Uncertainty principles compared for a sextic potential in three dimensions

(a) A particle in three dimensions has H = −∇² + V with V = r⁶/2 + r⁴/2 + 4r² (ħ²/2m = 1). E₀ is its lowest energy. Find which inequalities for the kinetic energy T bound E₀, and how well.
(b) As in (a), with V = r⁶/2 + 9r⁴ + 4r².

Bounds are rounded outwards (lower ones down, upper ones up). Gaps and percentages come from the rounded numbers as printed.

(a) The ground state has no node, so work among radial states. Here ∇²ψ = ψ″ + 2ψ′/r, with weight r².

The radial field r^q has divergence (q + 2)r^(q − 1), so Cauchy–Schwarz gives 4T⟨r^(2q)⟩ ≥ (q + 2)²⟨r^(q − 1)⟩². The power means ⟨r^k⟩^(1/k) grow with k.

Hardy, q = −1. T ≥ (1/4)⟨1/r²⟩, so H ≥ U = r⁶/2 + r⁴/2 + 4r² + 1/(4r²), and
  r²(U − 2) = r⁸/2 + r⁶/2 + 4r⁴ − 2r² + 1/4 = 4(r² − 1/4)² + r⁸/2 + r⁶/2 ≥ 0
gives E₀ ≥ 2.

Coulomb, q = 0. With s = 1/⟨1/r⟩, T ≥ 1/s², while ⟨r⁶⟩ ≥ s⁶, ⟨r⁴⟩ ≥ s⁴ and ⟨r²⟩ ≥ s². So ⟨H⟩ ≥ F = s⁶/2 + s⁴/2 + 4s² + 1/s², and
  s²(F − 33/8) = s⁸/2 + s⁶/2 + 4s⁴ − 33s²/8 + 1 = (s² − 1/2)²(s⁴/2 + s² + 23/8) + 2(s² − 3/8)² ≥ 0
gives E₀ ≥ 33/8 = 4.125.

Heisenberg, q = 1. With s = √⟨r²⟩, T ≥ 9/(4s²), while ⟨r⁶⟩ ≥ s⁶, ⟨r⁴⟩ ≥ s⁴ and ⟨r²⟩ = s². So ⟨H⟩ ≥ F = s⁶/2 + s⁴/2 + 4s² + 9/(4s²), and
  s²(F − 32/5) = s⁸/2 + s⁶/2 + 4s⁴ − 32s²/5 + 9/4 = (s² − 2/3)²(s⁴/2 + 7s²/6 + 188/45) + (52/45)(s² − 7/12)² ≥ 0
gives E₀ ≥ 32/5 = 6.4.

Upper bound. The mean energy of any trial state is at least E₀. The state ψ = e^(−ar²/2) has ⟨rⁿ⁺²⟩/⟨rⁿ⟩ = (n + 3)/(2a), and kinetic energy 3a/2. So ⟨H⟩ = 3a/2 + 105/(16a³) + 15/(8a²) + 6/a, which has a minimum near a = 2.62, and a = 5/2 gives E₀ ≤ 15/4 + 21/50 + 3/10 + 12/5 = 687/100 = 6.87.

A more flexible state does better. Take ψ = (1 + 2r²/3)φ with φ = e^(−7r²/4), so that ψ′/φ = −7r³/3 − 13r/6. Averaging over the normalized φ², ⟨rⁿ⁺²⟩/⟨rⁿ⟩ = (n + 3)/7, so ⟨r²⟩ = 3/7, ⟨r⁴⟩ = 15/49, ⟨r⁶⟩ = 15/49, ⟨r⁸⟩ = 135/343 and ⟨r¹⁰⟩ = 1485/2401. Then
  norm = ⟨4r⁴/9 + 4r²/3 + 1⟩ = 20/147 + 4/7 + 1 = 251/147
  kinetic = ⟨49r⁶/9 + 91r⁴/9 + 169r²/36⟩ = 5/3 + 65/21 + 169/84 = 569/84
  potential = ⟨2r¹⁰/9 + 8r⁸/9 + 53r⁶/18 + 35r⁴/6 + 4r²⟩ = 330/2401 + 120/343 + 265/294 + 25/14 + 12/7 = 35213/7203
and E₀ ≤ (569/84 + 35213/7203)/(251/147) < 6.8303.

So 6.4000 ≤ E₀ ≤ 6.8303, a gap of 6.3% of the zero-point energy. Numerically (uncertified) E₀ ≈ 6.82372. On the same scale the lower bounds 2.0000, 4.1250 and 6.4000 miss it by 71%, 40% and 6.2%, and the upper bounds 6.8700 and 6.8303 by 0.68% and 0.096%.

(b) Hardy, q = −1. T ≥ (1/4)⟨1/r²⟩, so H ≥ U = r⁶/2 + 9r⁴ + 4r² + 1/(4r²), and
  r²(U − 19/8) = r⁸/2 + 9r⁶ + 4r⁴ − 19r²/8 + 1/4 = (r² − 1/6)²(r⁴/2 + 55r²/6 + 739/171) + (3721/1368)(r² − 40/183)² ≥ 0
gives E₀ ≥ 19/8 = 2.375.

Coulomb, q = 0. With s = 1/⟨1/r⟩, T ≥ 1/s², while ⟨r⁶⟩ ≥ s⁶, ⟨r⁴⟩ ≥ s⁴ and ⟨r²⟩ ≥ s². So ⟨H⟩ ≥ F = s⁶/2 + 9s⁴ + 4s² + 1/s², and
  s²(F − 16/3) = s⁸/2 + 9s⁶ + 4s⁴ − 16s²/3 + 1 = (s² − 1/3)²(s⁴/2 + 28s²/3 + 31/9) + (121/18)(s² − 10/33)² ≥ 0
gives E₀ ≥ 16/3 > 5.333.

Heisenberg, q = 1. With s = √⟨r²⟩, T ≥ 9/(4s²), while ⟨r⁶⟩ ≥ s⁶, ⟨r⁴⟩ ≥ s⁴ and ⟨r²⟩ = s². So ⟨H⟩ ≥ F = s⁶/2 + 9s⁴ + 4s² + 9/(4s²), and
  s²(F − 103/12) = s⁸/2 + 9s⁶ + 4s⁴ − 103s²/12 + 9/4 = (s² − 1/2)²(s⁴/2 + 19s²/2 + 167/264) + (841/66)(s² − 47/116)² ≥ 0
gives E₀ ≥ 103/12 > 8.583.

Upper bound. The state ψ = e^(−ar²/2) has ⟨rⁿ⁺²⟩/⟨rⁿ⟩ = (n + 3)/(2a), and kinetic energy 3a/2. So ⟨H⟩ = 3a/2 + 105/(16a³) + 135/(4a²) + 6/a, which has a minimum near a = 4.01, and a = 4 gives E₀ ≤ 6 + 105/1024 + 135/64 + 3/2 = 9945/1024 < 9.712.

A more flexible state does better. Take ψ = (1 + r²)φ with φ = e^(−21r²/8), so that ψ′/φ = −21r³/4 − 13r/4. Averaging over the normalized φ², ⟨rⁿ⁺²⟩/⟨rⁿ⟩ = 2(n + 3)/21, so ⟨r²⟩ = 2/7, ⟨r⁴⟩ = 20/147, ⟨r⁶⟩ = 40/441, ⟨r⁸⟩ = 80/1029 and ⟨r¹⁰⟩ = 1760/21609. Then
  norm = ⟨r⁴ + 2r² + 1⟩ = 20/147 + 4/7 + 1 = 251/147
  kinetic = ⟨441r⁶/16 + 273r⁴/8 + 169r²/16⟩ = 5/2 + 65/14 + 169/56 = 569/56
  potential = ⟨r¹⁰/2 + 10r⁸ + 45r⁶/2 + 17r⁴ + 4r²⟩ = 880/21609 + 800/1029 + 100/49 + 340/147 + 8/7 = 136456/21609
and E₀ ≤ (569/56 + 136456/21609)/(251/147) < 9.649.

So 8.583 ≤ E₀ ≤ 9.649, a gap of 11% of the zero-point energy. Numerically (uncertified) E₀ ≈ 9.6386. On the same scale the lower bounds 2.375, 5.333 and 8.583 miss it by 75%, 45% and 11%, and the upper bounds 9.712 and 9.649 by 0.76% and 0.11%.